Second-order perturbation theory made rigorous: a lower bound on the ³P energy of Cr²²⁺

In Cr²²⁺, N = 2 electrons move around a fixed nucleus of charge Z = 24. In atomic units their nonrelativistic Hamiltonian is H = h₁ + h₂ + 1/r₁₂, with h = −½∇² − Z/r. We bound E, the lowest energy with total spin S = 1, orbital angular momentum L = 1 and even parity, in the continuum and not just in a basis set. H conserves those and the z components of S and L, so we fix them all. States and levels of H always mean those of this sector. Working is shown rounded, but the final bounds have been verified in interval arithmetic from the exact integrals. Bounds on E are rounded outwards, and the windows between them come from the printed numbers. Some other working uses unrounded values, so its last digits may not match, and a number printed as zero may only be small.

Shells and pairs
The levels of h are −Z²/2n², which is −288 for the K shell (1s) and −72 for the L shell (2s and 2p). Call everything orthogonal to them external, or X. There h ≥ −Z²/18 = −32.000. With one K electron, the remaining one would need l = 1, which has odd parity. Two K electrons can only make ¹S. The lowest occupation of the shells is L², with a one-electron energy of −(1/4)Z² = −144. Its only ³P term comes from the configuration 2p². Call it Φ. Here are the hydrogenic pair states ψ, with the mean number of pairs that Φ has in each. The last column is the squared norm of the part of ψ/r₁₂ in which both electrons are external.
pair | number | ⟨r₁₂⟩ | ⟨1/r₁₂⟩ | both external
2p² ³P | 1 | 0.3008 | 3.938 | 2.08

The upper bound
Summed over the pairs, the repulsion is 3.938, so the hydrogenic state has the energy −140.062. With Z − q in place of Z in its orbitals, it has −(1/4)(Z² − q²) + 0.1641(Z − q). That is least at q = 0.328, and gives E ≤ −140.089.

Floors under the other states
Bazley's inequality says that 1/r₁₂ ≥ Π(Π r₁₂ Π)⁻¹Π for any projector Π on pair states. Take Π to project on the LL pair states. The resulting Hamiltonian conserves the occupation of the shells. A pair within Π keeps a repulsion of 1/⟨r₁₂⟩. All other pairs keep nothing.

Each other occupation that occurs in the sector has a floor under its energy.
occupation | floor
LX | −104.000
X² | −64.000
Φ itself keeps a repulsion of 3.325, for an energy of −140.675. So far, then, E ≥ −140.676.

Treating Φ exactly
We needn't give up any repulsion in Φ. Let μ = ⟨Φ|H|Φ⟩ = −140.062, and let R = (H − μ)Φ be the residual. Divide the states orthogonal to Φ into parts, such that H is at least the operator that equals μ + g_c on part c, and let w_c be the squared norm of R in that part. For a state aΦ + Σ χ_c, completing the square in each χ_c gives
⟨H − μ + x⟩ ≥ x|a|² + Σ [2 Re(a⟨χ_c|R⟩) + (x + g_c)|χ_c|²] ≥ [x − Σ w_c/(x + g_c)]|a|².
So E ≥ μ − x whenever every x + g_c is positive and x ≥ Σ w_c/(x + g_c). This is the Feshbach–Schur, or Löwdin, bound. Each gap g_c is a floor less μ.

Since Φ is an eigenstate of Σ h_i, R is just the part of (Σ 1/r_ij)Φ that is orthogonal to Φ. Its weight in LX can be estimated from the spherical mean Y(r) of the potential that an outer electron feels from the other. The external part of Y times its orbital has a squared norm of ⟨Y²⟩ less the part within K and L, which is 19.98 − 19.00 = 0.977 for 2p. That adds up to 1.95 over the outer electrons, and with exchange and the other moves it is 1.62. Its whole squared norm is the variance σ² = 3.70, and the lowest gap is g = 36.06. Temple's inequality would give x = σ²/g = 0.102. Our inequality with a single part needs x(x + 36.06) = 3.70, or x = 0.102. But not all of R lies at the lowest floor. With one part for each occupation, x = 0.072:
part | weight w | gap g | w/(x + g)
LX | 1.62 | 36.06 | 0.045
X² | 2.08 | 76.06 | 0.027

Step 1
We can divide a part further by the hydrogenic shell n of its external electrons, counting the continuum as n = ∞. Beyond shell n, each has h ≥ −Z²/2(n + 1)². At each step we try separating the next shell wherever we can, as far as n = 4 for one external electron and n = 3 for two.

The Hamiltonian H′ behind the floors discards D = H − H′ ≥ 0, whose mean in Φ is Δ = 3.938 − 3.325 = 0.613. With P = |Φ⟩⟨Φ|, our bound amounts to dropping (1 − P)D(1 − P). If we drop (1 − τP)D(1 − τP) instead, R is multiplied by τ, and Φ loses (1 − τ)²Δ. Writing s = Σ w_c/(x + g_c), the condition becomes x ≥ (1 − τ)²Δ + τ²s, which at the best τ is x ≥ sΔ/(s + Δ).

try | x falls by
separate n = 3 in LX | 0.007
separate n = 3 in X² | 0.005
use the discarded repulsion | 0.008
So we use the discarded repulsion. Then x = 0.065, with s = 0.072.

Step 2
try | x falls by
separate n = 3 in LX | 0.006
separate n = 3 in X² | 0.004
So we separate n = 3 in LX. Then x = 0.059, with:
part | weight w | gap g | w/(x + g)
LX with n = 3 for X | 0.724 | 36.06 | 0.020
LX with n ≥ 4 for X | 0.895 | 50.06 | 0.018

Step 3
The floors don't need any repulsion in Φ. So where Π would put a pair's electron back in the L shell to make L², we can instead project on pairs with that electron in shell n = 3. The largest eigenvalue of r₁₂ is under 16.81/Z with an L partner, so that shell's floor in LX rises by 24(1/16.81) = 1.428. But Φ then keeps no repulsion, so Δ grows to 3.938.

try | x falls by
separate n = 4 in LX | 0.001
separate n = 3 in X² | 0.004
let the n = 3 electron of LX feel the repulsion | −0.004
So we separate n = 3 in X². Then x = 0.055, with:
part | weight w | gap g | w/(x + g)
X² with n = 3 for an X | 0.589 | 76.06 | 0.008
X² with n ≥ 4 for both X | 1.49 | 104.1 | 0.014

Step 4
try | x falls by
separate n = 4 in LX | 0.001
let the n = 3 electron of LX feel the repulsion | −0.004
We keep a try only if it lowers x by at least 0.002, before rounding. Here none does, so we stop.

The proof
Take x = 0.055. The lowest gap of any state is 36.06, so every x + g_c is positive, and Σ w_c/(x + g_c) = 0.72377/36.117 + 0.89453/50.117 + 0.58914/76.118 + 1.4886/104.12 = 0.0599. With Δ = 0.6128, that makes sΔ/(s + Δ) = 0.0546 ≤ x. So E ≥ μ − 0.055, with μ ≥ −140.063.

Result
−140.118 ≤ E ≤ −140.089. The window of 0.029 is 0.74% of the hydrogenic state's repulsion, where Bazley's inequality alone left 0.587.